Stretching zero-point energy of 3-methylfuran

Consider the 6 bonds to hydrogen of 3-methylfuran (SMILES Cc1ccoc1), leaving out all other motion: 1 and 2 are C–H (1.103 Å, a = 1.95 Å⁻¹); 3 is C–H (1.100 Å, a = 1.93 Å⁻¹); 4 is C–H (1.087 Å, a = 1.9 Å⁻¹); 5 is C–H (1.087 Å, a = 1.89 Å⁻¹); 6 is C–H (1.089 Å, a = 1.9 Å⁻¹). With Δrᵢ a bond's extension and aᵢ its Morse parameter, let xᵢ = aᵢΔrᵢ ∈ ℝ, pᵢ = −i∂/∂xᵢ and yᵢ = 1 − exp(−xᵢ). Wilson's kinetic matrix and B3LYP/def2-SVP force constants, rounded and without couplings under 0.4%, give symmetric matrices g and f. In cm⁻¹, H = p·gp + y·fy, with

p·gp = 68.9(p₁² + p₂²) + 67.5p₃² + 65.5(p₄² + p₆²) + 64.8p₅² − 3.1p₁p₂ − 3.2(p₁p₃ + p₂p₃),
y·fy = 34500(y₁² + y₂²) + 35900y₃² + 40800y₄² + 41400y₅² + 40300y₆² + 530y₁y₂ + 340(y₁y₃ + y₂y₃).

Bound its lowest eigenvalue E. All claims are about this model, not about experiment.

Bounds, including any figure marked "at least", are rounded outwards (lower ones down, upper ones up); within lower bounds, ε and d·η/2 are rounded up, and the bonds' energies down. The percentages below come from the printed numbers.

Uncoupled, each bond would be a Morse oscillator with energy √(gᵢᵢfᵢᵢ) − gᵢᵢ/4, in all 2·1524.5435 + 1539.8042 + 1618.3727 + 1621.7011 + 1608.3250 = 9437.2900. Since |2gᵢⱼpᵢpⱼ| ≤ ε(gᵢᵢpᵢ² + gⱼⱼpⱼ²) for ε = |gᵢⱼ|/√(gᵢᵢgⱼⱼ), and likewise for f, paying for the cross terms leaves the shares (0.953, 0.953, 0.952, 1, 1, 1) of the gᵢᵢ and (0.987, 0.987, 0.99, 1, 1, 1) of the fᵢᵢ. So E ≥ 2·1478.87 + 1495.18 + 1618.37 + 1621.7 + 1608.32 = 9301.31, and with one quantum in bond 1 the next level is at least 12160.55.

Completing a square with any vector field F(x) gives p·gp ≥ div F − F·g⁻¹F. Take F = N(y − η) for a matrix N with diagonal d, so that div F = Σdᵢ(1 − yᵢ), and put η = f⁻¹d/2. What remains is a quadratic form, and

E ≥ tr N − d·η/2 whenever f − Nᵀg⁻¹N ⪰ 0.

For N = diag(1515.2, 1515.2, 1527.1, 1634.7, 1637.8, 1624.6) that matrix has the pivots 1140, 920, 8.14, 2.38, 5.11, 4.96, and E ≥ 9454.6 − 97.90. The choice N = √(gf) makes the matrix vanish. Its trace is half the sum of the harmonic frequencies 3037.1, 3106.0, 3135.3, 3249.4, 3269.5, 3275.8, which before their rounding is at least 9536.5849. It has d = (1541.43, 1541.43, 1556.37, 1634.75, 1637.90, 1624.70) and η = (0.0221, 0.0221, 0.0215, 0.0200, 0.0198, 0.0202), whose unrounded values give d·η/2 ≤ 99.6665.

From above, take the product of exp(−bᵢ(1 − mᵢ)xᵢ + bᵢyᵢ), with b = (22.38, 22.38, 23.06, 24.96, 25.28, 24.8) and means ⟨y⟩ = m = (0.0221, 0.0221, 0.0215, 0.02, 0.0198, 0.0202). Its energy is 4669.185 (kinetic) + 4668.820 (variances) + 99.871 (m·fm). Ritz's method multiplies it by polynomials in y. Each distance below is to the best opposite bound, 9436.925854 or 9436.925856, relative to the anharmonic correction 99.6665.

method | bound | distance | time
N diagonal | ≥ 9356.70 | 80% | 30 ms
N on bonds that meet (12 entries) | ≥ 9436.9184 | 0.0075% | 20 ms
N full (36 entries) | ≥ 9436.9184 | 0.0075% | 6 ms
degree 0 (1 function) | ≤ 9437.88 | 0.96% | 40 ms
degree 2 (28 functions) | ≤ 9436.941 | 0.015% | 40 ms
degree 4 (210 functions) | ≤ 9436.925880 | 2.6×10⁻⁵% | 50 ms
degree 6 (924 functions) | ≤ 9436.925856 | 2.0×10⁻⁶% | 70 ms

Temple's inequality, with the variance 0.001567 at degree 6 and the next level's bound 12160.55, gives E ≥ 9436.925854. That beats the full N. So 9436.925854 ≤ E ≤ 9436.925856 for 3-methylfuran, and the uncoupled value is too high by at least 0.36.

Forcing some entries of N to zero, and maximizing its trace again, shows what the 5 kinds of pair with the largest |NᵢⱼNⱼᵢ| are worth; the loss is the fall in the lower bound. Couplings are relative to the geometric mean of the diagonal, and the correlation of the y's is the Ritz state's.

pairs | bonds | in g | in f | correlation | loss
(1,3) (2,3) | C–H, C–H | −0.023 | 0.005 | −0.014 | 40
(1,2) | C–H, C–H | −0.022 | 0.008 | −0.015 | 23
(1,4) (2,4) | C–H, C–H | 0 | 0 | 0.000 | <0.3
(1,5) (2,5) | C–H, C–H | 0 | 0 | 0.000 | <0.3
(1,6) (2,6) | C–H, C–H | 0 | 0 | 0.000 | <0.3

For other masses, recalculate the full N, and the Ritz value at degree 6 with b and m adapted to the new g. A deuteron on bond 1 makes g₁₁ = 37.12 and 9034.3708 ≤ E ≤ 9034.3791. A deuteron on bond 3 makes g₃₃ = 36.37 and 9030.3291 ≤ E ≤ 9030.3375. A deuteron on bond 4 makes g₄₄ = 35.33 and 9010.3232 ≤ E ≤ 9010.3306. A deuteron on bond 5 makes g₅₅ = 34.95 and 9009.3640 ≤ E ≤ 9009.3713. A deuteron on bond 6 makes g₆₆ = 35.33 and 9012.9915 ≤ E ≤ 9012.9989. In this model deuterium therefore prefers bond 5 (C–H), by at least 0.95 cm⁻¹.

Gaps and ratios use the printed bounds unless stated. Intermediate decimals and uncertified values are each rounded from full precision. The final lower bound is from Temple's inequality.